Barta bounds for the 4dσ level of PO²²⁺ at R = 1.5

An electron in ℝ³ has H = −½Δ − 15/r_A − 8/r_B in atomic units, with A and B fixed 1.5 apart. With ξ = (r_A+r_B)/1.5 and η = (r_B−r_A)/1.5, 4dσ is f(ξ)g(η), where f has one node and g has 2 nodes. We enclose its energy E without any integral.

Bounds are rounded outwards (lower ones down, upper ones up). Gaps come from the printed bounds.

For E = −(8/9)p², 2r_Ar_B(H−E) acts on fg as the sum of
X = −(ξ²−1)∂² − 2ξ∂ + p²(ξ²−1) − 34.5ξ and Y = −(1−η²)∂² + 2η∂ + p²(1−η²) − 10.5η.
X's second eigenvalue α and Y's third β grow with p and cancel at 4dσ, so α + β ≥ 0 at some p proves E ≥ −(8/9)p². Barta's inequality, applied between the nodes, keeps them within the ranges of Xf/f and Yg/g for trial functions with the right numbers of nodes. These ratios have poles unless Xf and Yg vanish at the nodes.

From below, take p = 4.27, t = (ξ−1)/(ξ+1) in [0,1), and f = (ξ+1)^(3.04) e^(−4.27ξ)h(t). Then Xf/f has the term (8.54×4.04 − 34.5)ξ ≥ 0.0016, and the rest is −29.0016 − 9.2416t − [t(1−t)²h″ + (1 − 13t − 5.08t²)h′]/h. Put h = (t−0.077)exp(∫v dt) with v = ℓ + (t−0.077)(−0.036), where ℓ ≈ 0.2372 has the least degree that makes Xf vanish at 0.077. That makes the rest
−16.2546 − 0.0434t + 0.1931t² − 0.1683t³ + 0.0199t⁴ − 0.0013t⁵,
whose turning and end values are −16.2546 at t = 0, −16.2573 at 0.14, −16.2434 at 0.72 and −16.2546 at 1. Adding the ξ term's 0.0016, α ≥ −16.256.
Put g = (η−0.244)(η−0.892)exp(∫v dη) with v = ℓ + (η−0.244)(η−0.892)(−1.381 − 0.784η), where ℓ ≈ 1.4188 + 1.5733η has the least degree that makes Yg vanish at 0.244 and 0.892. Then Yg/g = 18.2329 − 10.5η − 18.2329η² − (1−η²)(4.2218 + 5.6647η + 5.3810η² − 4.6676η³ − 4.4188η⁴ + 0.7689η⁵ + 0.6147η⁶) + 2η(1.1182 + 2.9715η − 0.4904η² − 0.784η³) − (−2.4836 − 12.9924η − 12.5668η² + 3.7428η³ + 3.136η⁴), the last bracket coming from differentiating the factor (η−0.244)(η−0.892). That is
16.4947 − 0.9359η − 0.8823η² + 5.6088η³ + 5.0958η⁴ − 5.4365η⁵ − 5.0335η⁶ + 0.7689η⁷ + 0.6147η⁸,
whose turning and end values are 16.2841 at η = −1, 16.3096 at −0.92, 16.2977 at −0.78, 16.6123 at −0.22, 16.3054 at 0.27, 17.3047 at 0.81 and 16.2946 at 1. So β ≥ 16.284, α + β ≥ 0.028, and E ≥ −(8/9)(4.27)² ≥ −16.208. Here and below, coefficients are shown rounded, but each step and value uses the exact ones.

From above, take p = 4.259, and f = (ξ+1)^(3.0502) e^(−4.259ξ)h(t). Then Xf/f has the term (8.518×4.0502 − 34.5)ξ ≤ −0.0003964, and the rest is −29.0318 − 9.3037t − [t(1−t)²h″ + (1 − 12.9356t − 5.1004t²)h′]/h. Put h = (t−0.0774)exp(∫v dt) with v = ℓ + (t−0.0774)(−0.043), where ℓ ≈ 0.2411 has the least degree that makes Xf vanish at 0.0774. That makes the rest
−16.3564 − 0.0019t + 0.0908t² − 0.1940t³ + 0.0247t⁴ − 0.0018t⁵,
whose turning and end values are −16.3564 at t = 0, −16.3564 at 0.01, −16.3538 at 0.32 and −16.4385 at 1. Adding the ξ term's −0.0003964, α ≤ −16.354.
Put g = (η−0.1738)(η−0.8895)exp(∫v dη) with v = ℓ + (η−0.1738)(η−0.8895)(−1.1811 − 0.7366η), where ℓ ≈ 1.2640 + 1.7977η has the least degree that makes Yg vanish at 0.1738 and 0.8895. Then Yg/g = 18.1391 − 10.5η − 18.1391η² − (1−η²)(4.1091 + 5.5623η + 5.5712η² − 3.9324η³ − 4.1724η⁴ + 0.5861η⁵ + 0.5426η⁶) + 2η(1.0814 + 2.9397η − 0.3979η² − 0.7366η³) − (−1.9389 − 12.0369η − 12.6488η² + 3.1579η³ + 2.9464η⁴)
= 15.9689 − 1.8625η − 1.0731η² + 5.5409η³ + 5.3240η⁴ − 4.5185η⁵ − 4.7150η⁶ + 0.5861η⁷ + 0.5426η⁸,
whose turning and end values are 16.3014 at η = −1, 16.3453 at −0.90, 16.3114 at −0.67, 16.3503 at −0.40, 15.4703 at 0.36, 16.3451 at 0.85 and 15.7935 at 1. So β ≤ 16.351, α + β ≤ −0.003, and E ≤ −(8/9)(4.259)² ≤ −16.123.

At p = 4.27, α's floor −16.256 becomes −36.06 with the node 0.077 at 0.067, −18.68 with the node 0.077 at 0.087 and −16.265 without the coefficient −0.036. At p = 4.27, β's floor 16.284 becomes 15.14 with the node 0.244 at 0.194, 15.06 with the node 0.244 at 0.294, 6.35 with the node 0.892 at 0.842, −15.67 with the node 0.892 at 0.942, 9.78 without the coefficient −1.381 and 13.53 without the coefficient −0.784. Without (ξ+1)^(3.04), Xf/f would fall like −25.96ξ and give no bound.

Tuning p, the nodes and the polynomials in the two exponents, of the listed degrees in t and η, gives these bounds on E. It starts from a fit to the finite-difference results below. The slack is how far the floors lie under α and β at the true p.
degrees | lower | upper | gap/(−E) | slack under α, β | time
1, 2 | −16.38 | −15.63 | 4.6% | 0.01, 0.3 | 0.2 s
1, 3 | −16.38 | −15.77 | 3.8% | 0.01, 0.3 | 0.1 s
2, 4 | −16.183 | −16.129 | 0.33% | 0.002, 0.05 | 0.1 s
2, 5 | −16.182 | −16.130 | 0.32% | 0.002, 0.05 | 0.2 s
3, 6 | −16.1563 | −16.1483 | 0.050% | 5×10⁻⁶, 0.008 | 0.2 s
4, 8 | −16.1518 | −16.1504 | 0.0087% | <10⁻⁶, 0.001 | 0.3 s
5, 10 | −16.15116 | −16.15090 | 0.0016% | <10⁻⁶, 0.0002 | 0.5 s

Finite differences, uncertified, give E ≈ −16.1510 and α = −β ≈ −16.32, with f vanishing at t ≈ 0.077 and g vanishing at η ≈ 0.208 and 0.891.